Two unequal rooms joined by two doors

The hard box 0 < x < 17, 0 < y < 11 has a thin hard wall at x = 9, open for 0 < y < 5 and 6 < y < 7. Bound the lowest levels of the continuum −∇².

Bounds, including those on the lowest level's shift, are rounded outwards (lower ones down, upper ones up). Gaps, percentages and the shift come from the printed numbers.

Without the wall, the first levels are 410π²/34969 = 0.1157 and 773π²/34969 = 0.2182. With the doors shut, the first is 202π²/9801 = 0.203414. At energy E, the mode sin qy with q = mπ/11 has κ = √(q² − E), and with unit value at the wall and zero at both ends, its slope drops there by D = κ(coth 9κ + coth 8κ).

Weinstein's method lowers the levels by relaxing ψ = 0 on the wall to the single condition ∫gψ dy = 0. Take g = 12 on (5, 5.25), 5 on (5.25, 5.75), 8 on (5.75, 6), 8 on (7, 7.25) and 1 on (7.25, 11), so that G = ∫g sin qy dy = [12 cos(5q) − 7 cos(21q/4) + 3 cos(23q/4) − 8 cos(6q) + 8 cos(7q) − 7 cos(29q/4) − cos(11q)]/q. At E = 0.182:

m | κ | D | G | G²/D ≤
1 | 0.316912i | −1.5214 | 11.0796 | −80.68
2 | 0.3798 | 0.7622 | −4.0845 | 21.89
3 | 0.7430 | 1.486 | −5.239 | 18.48
4 | 1.060 | 2.120 | 0.259 | 0.04
5 | 1.363 | 2.726 | 5.650 | 11.72
6 | 1.6596 | 3.319 | −0.105 | 0.01
7 | 1.953 | 3.906 | −3.725 | 3.56
8 | 2.2446 | 4.489 | −2.536 | 1.44
9 | 2.5347 | 5.069 | 4.900 | 4.74
10 | 2.824 | 5.648 | 2.363 | 0.99

The later terms add at most 16.01, for a total of at most −1.8. A negative total means that the constraint removes the one level below E, so λ₁ ≥ 0.182. From above, let ψ solve −∇²ψ = Eψ in each room. Across the doors it is piecewise linear, with 0 at the ends and 6 at 2.5, 5 at 4.5 and 2 at 6.5. Its transform is F = [29/10 sin(5q/2) + 19/2 sin(9q/2) − 10 sin(5q) − 4 sin(6q) + 8 sin(13q/2) − 4 sin(7q)]/q². At E = 0.187:

m | κ | D | F | F²D ≤
1 | 0.3247i | −1.994 | 14.641 | −427.4
2 | 0.3732 | 0.7492 | 15.368 | 177.0
3 | 0.7397 | 1.479 | 6.595 | 64.4
4 | 1.0574 | 2.115 | −0.968 | 2.0
5 | 1.361 | 2.722 | −3.4976 | 33.3
6 | 1.658 | 3.316 | −1.200 | 4.8
7 | 1.952 | 3.904 | 2.026 | 16.1
8 | 2.2435 | 4.487 | 0.744 | 2.5
9 | 2.534 | 5.068 | −2.305 | 27.0
10 | 2.823 | 5.646 | −0.854 | 4.2

The later terms add at most 82.5, for a total of at most −13.6. This has the sign of ∫|∇ψ|² − Eψ², so λ₁ ≤ 0.187. With several functions of each kind the sums become matrices, whose negative eigenvalues count the levels. The first row below starts afresh, with a constant g on each piece of wall and a single hat function in each door, and later rows subdivide these, most finely near the wall's tips.

functions g, ψ | λ₁ | λ₂ | λ₃ | λ₄ | λ₁'s gap/shift | time
2, 2 | 0.180 to 0.192 | 0.2230 to 0.2263 | 0.393 to 0.408 | 0.4620 to 0.4639 | 64% | 0.1 s
8, 6 | 0.1837 to 0.1858 | 0.2237 to 0.2243 | 0.3969 to 0.4007 | 0.4623 to 0.4628 | 11% | 0.2 s
16, 14 | 0.18430 to 0.18474 | 0.2238 to 0.2241 | 0.3975 to 0.3982 | 0.4624 to 0.4626 | 2.3% | 0.4 s
33, 32 | 0.184470 to 0.184515 | 0.2239 to 0.2240 | 0.3976 to 0.3978 | 0.4624 to 0.4625 | 0.24% | 0.5 s

The shift of λ₁ from the shut room is 0.01889 to 0.01895, and the table divides by the first. That is 22% of what removing the wall would give, with 55% of it open.